Pair creation of bosons on a star with five arms

The a are boson annihilation operators. Enclose the lowest eigenvalue E₀ of
  (a) H = 13a₁†a₁ + 9a₂†a₂ + 9a₃†a₃ + 9a₄†a₄ + 9a₅†a₅ + 9a₆†a₆ + (3a₁a₂ + 3a₁a₃ + 3a₁a₄ + 3a₁a₅ + 3a₁a₆ + h.c.)
  (b) H = 7a₁†a₁ + 8a₂†a₂ + 8a₃†a₃ + 8a₄†a₄ + 8a₅†a₅ + 8a₆†a₆ + (2a₁a₂ + 2a₁a₃ + 2a₁a₄ + 2a₁a₅ + 2a₁a₆ + h.c.)
  (c) H = 7a₁†a₁ + 7a₂†a₂ + 7a₃†a₃ + 7a₄†a₄ + 7a₅†a₅ + 7a₆†a₆ + (2a₁a₂ + 2a₁a₃ + 2a₁a₄ + 2a₁a₅ + 2a₁a₆ + h.c.)

Bounds are rounded outwards (lower ones down, upper ones up). Percentages come from the rounded numbers as printed.

(a) Write |A|² for A†A, and share each pair term between the squares of its two sites:
  |6a₁ + a₂† + a₃† + a₄† + a₅† + a₆†|² = 5 + 36a₁†a₁ + a₂†a₂ + a₃†a₃ + a₄†a₄ + a₅†a₅ + a₆†a₆ + (6a₁a₂ + 6a₁a₃ + 6a₁a₄ + 6a₁a₅ + 6a₁a₆ + a₃†a₂ + a₄†a₂ + a₅†a₂ + a₆†a₂ + a₄†a₃ + a₅†a₃ + a₆†a₃ + a₅†a₄ + a₆†a₄ + a₆†a₅ + h.c.)
  |a₁† + 7a₂|² = 1 + a₁†a₁ + 49a₂†a₂ + (7a₁a₂ + h.c.)
  |a₁† + 7a₃|² = 1 + a₁†a₁ + 49a₃†a₃ + (7a₁a₃ + h.c.)
  |a₁† + 7a₄|² = 1 + a₁†a₁ + 49a₄†a₄ + (7a₁a₄ + h.c.)
  |a₁† + 7a₅|² = 1 + a₁†a₁ + 49a₅†a₅ + (7a₁a₅ + h.c.)
  |a₁† + 8a₆|² = 1 + a₁†a₁ + 64a₆†a₆ + (8a₁a₆ + h.c.)
Subtracting these from H with weights 1/3, 1/7, 1/7, 1/7, 1/7, 1/8 leaves R, where
  168R = −397 + 51a₁†a₁ + 280a₂†a₂ + 280a₃†a₃ + 280a₄†a₄ + 280a₅†a₅ + 112a₆†a₆ − (56a₃†a₂ + 56a₄†a₂ + 56a₅†a₂ + 56a₆†a₂ + 56a₄†a₃ + 56a₅†a₃ + 56a₆†a₃ + 56a₅†a₄ + 56a₆†a₄ + 56a₆†a₅ + h.c.).
The quadratic part of 168R is 51|a₁|² + 28|−a₂ − a₃ − a₄ − a₅ + 2a₆|² + 28|3a₂ − a₃ − a₄ − a₅|² + 56|2a₃ − a₄ − a₅|² + 168|a₄ − a₅|², so E₀ ≥ −397/168 ≥ −2.3631.

For an upper bound, take (8 − a₁†a₂† − a₁†a₃† − a₁†a₄† − a₁†a₅† − a₁†a₆†)|0⟩. With amplitudes v₀ and vᵢⱼ, pair couplings g and frequencies ω, the energy is 2v₀Σ gᵢⱼvᵢⱼ + Σ (ωᵢ + ωⱼ)vᵢⱼ² over the squared norm. So ⟨H⟩ = [16·(−15) + 22 + 22 + 22 + 22 + 22]/69 = −130/69 ≤ −1.8840.

Hence −2.3631 ≤ E₀ ≤ −1.8840, a gap of 25% of the trial energy's depth below the vacuum (at 0). Numerically (uncertified) E₀ ≈ −2.2822, so the upper bound has 83% of the slack.

(b) Take
  |6a₁ + a₂† + a₃† + a₄† + a₅† + a₆†|² = 5 + 36a₁†a₁ + a₂†a₂ + a₃†a₃ + a₄†a₄ + a₅†a₅ + a₆†a₆ + (6a₁a₂ + 6a₁a₃ + 6a₁a₄ + 6a₁a₅ + 6a₁a₆ + a₃†a₂ + a₄†a₂ + a₅†a₂ + a₆†a₂ + a₄†a₃ + a₅†a₃ + a₆†a₃ + a₅†a₄ + a₆†a₄ + a₆†a₅ + h.c.)
  |a₁† + 7a₂|² = 1 + a₁†a₁ + 49a₂†a₂ + (7a₁a₂ + h.c.)
  |a₁† + 7a₃|² = 1 + a₁†a₁ + 49a₃†a₃ + (7a₁a₃ + h.c.)
  |a₁† + 7a₄|² = 1 + a₁†a₁ + 49a₄†a₄ + (7a₁a₄ + h.c.)
  |a₁† + 7a₅|² = 1 + a₁†a₁ + 49a₅†a₅ + (7a₁a₅ + h.c.)
  |a₁† + 7a₆|² = 1 + a₁†a₁ + 49a₆†a₆ + (7a₁a₆ + h.c.)
Subtracting these from H with weights 1/6, 1/7, 1/7, 1/7, 1/7, 1/7 leaves R, where
  42R = −65 + 12a₁†a₁ + 35a₂†a₂ + 35a₃†a₃ + 35a₄†a₄ + 35a₅†a₅ + 35a₆†a₆ − (7a₃†a₂ + 7a₄†a₂ + 7a₅†a₂ + 7a₆†a₂ + 7a₄†a₃ + 7a₅†a₃ + 7a₆†a₃ + 7a₅†a₄ + 7a₆†a₄ + 7a₆†a₅ + h.c.).
Its quadratic part is diagonally dominant, hence nonnegative, so E₀ ≥ −65/42 ≥ −1.5477.

For an upper bound, take (8 − a₁†a₂† − a₁†a₃† − a₁†a₄† − a₁†a₅† − a₁†a₆†)|0⟩. So ⟨H⟩ = [16·(−10) + 15 + 15 + 15 + 15 + 15]/69 = −85/69 ≤ −1.2318.

Hence −1.5477 ≤ E₀ ≤ −1.2318, a gap of 26% of the trial energy's depth below the vacuum (at 0). Numerically E₀ ≈ −1.4792, so the upper bound has 78% of the slack.

(c) Take
  |6a₁ + a₂† + a₃† + a₄† + a₅† + a₆†|² = 5 + 36a₁†a₁ + a₂†a₂ + a₃†a₃ + a₄†a₄ + a₅†a₅ + a₆†a₆ + (6a₁a₂ + 6a₁a₃ + 6a₁a₄ + 6a₁a₅ + 6a₁a₆ + a₃†a₂ + a₄†a₂ + a₅†a₂ + a₆†a₂ + a₄†a₃ + a₅†a₃ + a₆†a₃ + a₅†a₄ + a₆†a₄ + a₆†a₅ + h.c.)
  |a₁† + 6a₂|² = 1 + a₁†a₁ + 36a₂†a₂ + (6a₁a₂ + h.c.)
  |a₁† + 6a₃|² = 1 + a₁†a₁ + 36a₃†a₃ + (6a₁a₃ + h.c.)
  |a₁† + 6a₄|² = 1 + a₁†a₁ + 36a₄†a₄ + (6a₁a₄ + h.c.)
  |a₁† + 6a₅|² = 1 + a₁†a₁ + 36a₅†a₅ + (6a₁a₅ + h.c.)
  |a₁† + 6a₆|² = 1 + a₁†a₁ + 36a₆†a₆ + (6a₁a₆ + h.c.)
Subtracting these from H with weights 1/6, 1/6, 1/6, 1/6, 1/6, 1/6 leaves R, where
  6R = −10 + a₁†a₁ + 5a₂†a₂ + 5a₃†a₃ + 5a₄†a₄ + 5a₅†a₅ + 5a₆†a₆ − (a₃†a₂ + a₄†a₂ + a₅†a₂ + a₆†a₂ + a₄†a₃ + a₅†a₃ + a₆†a₃ + a₅†a₄ + a₆†a₄ + a₆†a₅ + h.c.).
Its quadratic part is diagonally dominant, hence nonnegative, so E₀ ≥ −5/3 ≥ −1.6667.

For an upper bound, take (8 − a₁†a₂† − a₁†a₃† − a₁†a₄† − a₁†a₅† − a₁†a₆†)|0⟩. So ⟨H⟩ = [16·(−10) + 14 + 14 + 14 + 14 + 14]/69 = −30/23 ≤ −1.3043.

Hence −1.6667 ≤ E₀ ≤ −1.3043, a gap of 28% of the trial energy's depth below the vacuum (at 0). Numerically E₀ ≈ −1.6148, so the upper bound has 86% of the slack.